Two proposed lower bounds for three attracting masses, 1, 2 and 3

In the 3D continuum (ħ = 1), three particles with masses 1, 2 and 3 have
H = p₁²/2 + p₂²/4 + p₃²/6 − 5/r₁₂ − 3/r₁₃ − 1/r₂₃.
E is the bottom of the spectrum at zero total momentum.
Test these claims.
(a) Replace each −g/r by its tangent in r², −3g/(2d) + gr²/(2d³), with g/d³ = 2mᵢmⱼ. All six modes then have frequency √12, so E ≥ 3√12 − 1.5·(100^(1/3) + 54^(1/3) + 12^(1/3)).
(b) The local energy of exp(−5r₁₂/3 − 9r₁₃/8 − 0.6r₂₃) is at least its value for a large triangle, where the 1/r terms vanish and no cosine exceeds 1: E ≥ (−25/3 − 27/8 − 0.6 − 15/2 − 2 − 0.9)/4.

Final and intermediate bounds are rounded outwards (lower ones down, upper ones up) unless marked otherwise, with their coefficients rounded in the safe direction. The gap comes from the printed bounds.

1. A trial state. Any state's mean energy bounds E from above. Put r₁₂ = x + y, r₁₃ = x + z, r₂₃ = y + z, with volume r₁₂r₁₃r₂₃ dx dy dz. For the weight exp(−αx − βy − γz), let Π = αβγ. In units of 1/Π³, the overlap (the integral of 1) is 2(α + β + γ)(αβ + αγ + βγ) − 4Π, and the integral of 1/r₁₂ is 2α²β² + (α + β + γ)Π. By parts, ψ = e^(−F) has ⟨p²⟩ = ⟨∇²F⟩/2. Take ψ = exp(−3r₁₂/2 − r₁₃ − r₂₃).
ψ² has (α, β, γ) = (5, 5, 4), Π = 100 and overlap 2·14·65 − 4·100 = 1420. 1/r₁₂ gives 2·25² + 1400 = 2650, 1/r₁₃ gives 2·20² + 1400 = 2200 and 1/r₂₃ gives 2·20² + 1400 = 2200.
Then p₁² gives (3/2)·2650 + 2200 = 6175, p₂² gives (3/2)·2650 + 2200 = 6175 and p₃² gives 2200 + 2200 = 4400. The kinetic energy is (1/2)·6175 + (1/4)·6175 + (1/6)·4400 = 64375/12 and the net attraction is 5·2650 + 3·2200 + 2200 = 22050.
Multiplying the exponents by λ gives ⟨H⟩ ≤ 3.7779λ² − 15.528λ. At λ ≈ 2.055, E ≤ −15.528²/(4·3.7779) ≤ −15.95.

2. A bound that holds. Each of these momenta is conjugate to its pair's separation, and is squared using p₁ + p₂ + p₃ = 0:
k₁₂ = 0.54p₁ − 0.46p₂, k₁₂² = 0.54p₁² + 0.46p₂² − 0.2484p₃²
k₁₃ = 0.43p₁ − 0.57p₃, k₁₃² = 0.43p₁² − 0.2451p₂² + 0.57p₃²
k₂₃ = p₂/2 − p₃/2, k₂₃² = −p₁²/4 + p₂²/2 + p₃²/2
The kinetic energy is at least 0.632k₁₂² + 0.447k₁₃² + 0.137k₂₃², term by term:
p₁²: 0.54·0.632 + 0.43·0.447 − (1/4)·0.137 ≤ 1/2
p₂²: 0.46·0.632 − 0.2451·0.447 + (1/2)·0.137 ≤ 1/4
p₃²: −0.2484·0.632 + 0.57·0.447 + (1/2)·0.137 ≤ 1/6
As ak² − g/r ≥ −g²/(4a), E ≥ −(25/0.632 + 9/0.447 + 1/0.137)/4 ≥ −16.75.

3. The claims.
(a) comes to −5.68 (rounded down), and is false: the trial state lies at least 10.27 below it. −1/r is concave in r², so its tangents lie above it, and the number is an upper bound.
(b) comes to −5.68 (rounded down), and is false: the trial state lies at least 10.27 below it. Those exponents are half the cusp values, so −5/(2r₁₂) − 3/(2r₁₃) − 1/(2r₂₃) is left over and the local energy has no lower bound.

Result: −16.75 ≤ E ≤ −15.95. The gap is 5.0% of the trial state's total binding, 15.95.